Temple's inequality for a quartic-plus-octic potential in four dimensions

A particle in four dimensions has H = −∇² + V with V = 9r⁸ + r⁴ (ħ²/2m = 1). E₀ is its lowest energy. Enclose E₀ from the mean and variance of H in simple states, with a proved bound on the next level.

Bounds are rounded outwards (lower ones down, upper ones up). Gaps and percentages come from the rounded numbers as printed.

The ground state has no node, so work among radial states. Here ∇²ψ = ψ″ + 3ψ′/r, with weight r³.

Let E₁ be the next level in this sector. The harmonic potential V₀ = 25r² has levels eₙ = 5(4n + 4). Since
  V − V₀ + 127/8 = 9r⁸ + r⁴ − 25r² + 127/8 = 9(r⁴ − 3/4)² + (29/2)(r² − 25/29)² + 17/464 ≥ 0
min–max gives E₁ ≥ 40 − 127/8 = 193/8.

If E₁ ≥ ρ, then (H − E₀)(H − ρ) ≥ 0, so a state of mean energy η < ρ and variance σ² gives Temple's bounds η − σ²/(ρ − η) ≤ E₀ ≤ η. Take ρ = 193/8.

For ψ = φ = e^(−3r²), (H − 24)ψ = (9r⁸ + r⁴ − 36r²)φ. Averaging over the normalized φ², ⟨rⁿ⁺²⟩/⟨rⁿ⟩ = (n + 4)/12, so ⟨r²⟩ = 1/3, ⟨r⁴⟩ = 1/6, ⟨r⁶⟩ = 1/9, ⟨r⁸⟩ = 5/54, ⟨r¹⁰⟩ = 5/54, ⟨r¹²⟩ = 35/324 and ⟨r¹⁶⟩ = 35/162. Then
  (ψ, (H − 24)ψ) = ⟨9r⁸ + r⁴ − 36r²⟩ = 5/6 + 1/6 − 12 = −11
  ‖(H − 24)ψ‖² = ⟨81r¹⁶ + 18r¹² − 648r¹⁰ + r⁸ − 72r⁶ + 1296r⁴⟩ = 35/2 + 35/18 − 60 + 5/54 − 8 + 216 = 9047/54
so η = 24 − 11 = 13 and σ² = 9047/54 − 11² = 2513/54. Thus E₀ ≥ 13 − (2513/54)/(193/8 − 13) = 21187/2403 > 8.8.

So 8.8 ≤ E₀ ≤ 13.0, a gap of 38% of the zero-point energy. Numerically (uncertified) E₀ ≈ 11.14. On the same scale the lower bound misses it by 21%, and the upper by 17%. Weinstein's η − σ, which is first order in σ, gives only E₀ ≥ 6.1 for this state.